Landau levels with both Rashba and Dresselhaus coupling

An electron in the continuum plane has H = ½π² + 0.6(σ_xπ_y − σ_yπ_x) + ½(σ_xπ_x − σ_yπ_y), with π = p + 0.25(−y, x) for a field B = 0.5, Pauli matrices σ and ħ = m = e = 1. With n the Landau index, the parity (−1)ⁿσ_z is conserved. Enclose E, the lowest Landau level of parity −1.

Bounds, including intermediate ones, are rounded outwards (lower ones down, upper ones up). Relative gaps and percentages come from the printed numbers.

The state (n, σ_z) has energy ½(n + ½). The Rashba term joins (n, ↑) to (n + 1, ↓), with the squared element 2·0.5·0.6²(n + 1) = 0.36(n + 1). The Dresselhaus term joins (n, ↓) to (n + 1, ↑), with 0.25(n + 1). The sector is a chain with energies aᵢ and bonds bᵢ from i to i + 1:
i | n, spin | aᵢ | bᵢ²
0 | 0, ↓ | 0.25 | 0.25
1 | 1, ↑ | 0.75 | 0.72
2 | 2, ↓ | 1.25 | 0.75
3 | 3, ↑ | 1.75 | 1.44
4 | 4, ↓ | 2.25 | 1.25
5 | 5, ↑ | 2.75 | 2.16
6 | 6, ↓ | 3.25 | 1.75
7 | 7, ↑ | 3.75 | 2.88
8 | 8, ↓ | 4.25 | 2.25
9 | 9, ↑ | 4.75 | 3.6
10 | 10, ↓ | 5.25 | 2.75
11 | 11, ↑ | 5.75 | 4.32

Completing the square on the lowering operator leaves 0.25 − 0.72 = −0.47 for ↑ and 0.25 − 0.5 = −0.25 for ↓, so H ≥ −0.47.

Cutting the chain gives upper bounds. For lower bounds, Cauchy–Schwarz trades each bond b of the tail for shifts −w and −b²/w of its two sites. If the tail then stays above ε, there are at most as many levels below ε as negative pivots dᵢ = aᵢ − ε − bᵢ²/dᵢ₊₁.

Keep 5 sites, with w alternating between 0.53 and 0.72 from b₄ on. Site 5 becomes 2.75 − 0.72 − 1.25/0.53 ≥ −0.329, and site 6 becomes 3.25 − 0.53 − 2.16/0.72 ≥ −0.280. Every two sites these rise by 0.057 and 0. At ε = −0.348:
  d₄ = 2.598 − 0.53 ≈ 2.068
  d₃ = 2.098 − 1.44/2.068 ≈ 1.401675
  d₂ = 1.598 − 0.75/1.401675 ≈ 1.062926
  d₁ = 1.098 − 0.72/1.062926 ≈ 0.42062
  d₀ = 0.598 − 0.25/0.42062 ≈ 0.0036
With no negative pivots, E ≥ −0.348. The plain cut at ε = −0.335 has
  d₄ = 2.585
  d₃ = 2.085 − 1.44/2.585 ≈ 1.52794
  d₂ = 1.585 − 0.75/1.52794 ≈ 1.09414
  d₁ = 1.085 − 0.72/1.09414 ≈ 0.42695
  d₀ = 0.585 − 0.25/0.42695 ≈ −0.00055
With one negative pivot, E ≤ −0.335.

Keep 10 sites, with w alternating between 0.72 and 0.52 from b₉ on. Site 10 becomes 5.25 − 0.52 − 3.6/0.72 ≥ −0.2700000, and site 11 becomes 5.75 − 0.72 − 2.75/0.52 ≥ −0.2584616. Every two sites these rise by 0 and 0.038. At ε = −0.3467851:
  d₉ = 5.0967851 − 0.72 ≈ 4.377
  d₈ = 4.5967851 − 2.25/4.377 ≈ 4.0827
  d₇ = 4.0967851 − 2.88/4.0827 ≈ 3.39137
  d₆ = 3.5967851 − 1.75/3.39137 ≈ 3.08077
  d₅ = 3.0967851 − 2.16/3.08077 ≈ 2.395662
  d₄ = 2.5967851 − 1.25/2.395662 ≈ 2.075009
  d₃ = 2.0967851 − 1.44/2.075009 ≈ 1.402812
  d₂ = 1.5967851 − 0.75/1.402812 ≈ 1.0621447
  d₁ = 1.0967851 − 0.72/1.0621447 ≈ 0.41891136
  d₀ = 0.5967851 − 0.25/0.41891136 ≈ 0.00000014
With no negative pivots, E ≥ −0.3467851. The plain cut at ε = −0.3467822 has
  d₉ = 5.0967822
  d₈ = 4.5967822 − 2.25/5.0967822 ≈ 4.155327197
  d₇ = 4.0967822 − 2.88/4.155327197 ≈ 3.40369598
  d₆ = 3.5967822 − 1.75/3.40369598 ≈ 3.08263522
  d₅ = 3.0967822 − 2.16/3.08263522 ≈ 2.39608301
  d₄ = 2.5967822 − 1.25/2.39608301 ≈ 2.075097436
  d₃ = 2.0967822 − 1.44/2.075097436 ≈ 1.402838882
  d₂ = 1.5967822 − 0.75/1.402838882 ≈ 1.0621520228
  d₁ = 1.0967822 − 0.72/1.0621520228 ≈ 0.4189131337
  d₀ = 0.5967822 − 0.25/0.4189131337 ≈ −0.00000024
With one negative pivot, E ≤ −0.3467822.

In exact arithmetic, with gaps relative to the cyclotron energy 0.5:
sites | first w | lower | upper | relative gap | seconds
1 | 0.63 | −0.39 | 0.26 | 1.3 | 0.03
2 | 0.72 | −0.38 | −0.05 | 0.66 | 0.03
3 | 0.55 | −0.36 | −0.24 | 0.24 | 0.03
4 | 0.72 | −0.350 | −0.305 | 0.090 | 0.04
5 | 0.53 | −0.348 | −0.335 | 0.026 | 0.03
6 | 0.72 | −0.3470 | −0.3434 | 0.0072 | 0.04
8 | 0.72 | −0.34679 | −0.34665 | 2.8e-4 | 0.03
10 | 0.72 | −0.3467851 | −0.3467822 | 5.8e-6 | 0.03
12 | 0.72 | −0.346785008 | −0.346784969 | 7.8e-8 | 0.03

The eigenstate's weights on sites 0 to 9 are about 0.2612, 0.3721, 0.2375, 0.0905, 0.0303, 0.0066, 0.0015, 2.3e-4, 3.9e-5 and 4.6e-6 (uncertified). They give ⟨σ_z⟩ ≈ −0.061. Second-order perturbation theory from site 0 gives 0.25 − 0.25/0.5 ≈ −0.2500, which is above the best upper bound by 19% of 0.5.

The first three levels of each parity:
parity | level | lower | upper
+1 | 1 | −0.36623 | −0.36622
+1 | 2 | 0.12442 | 0.12443
+1 | 3 | 0.66311 | 0.66312
−1 | 1 | −0.34679 | −0.34678
−1 | 2 | 0.16050 | 0.16051
−1 | 3 | 0.61228 | 0.61229
The ground level has parity +1, and the first gap lies between 0.01943 and 0.01945.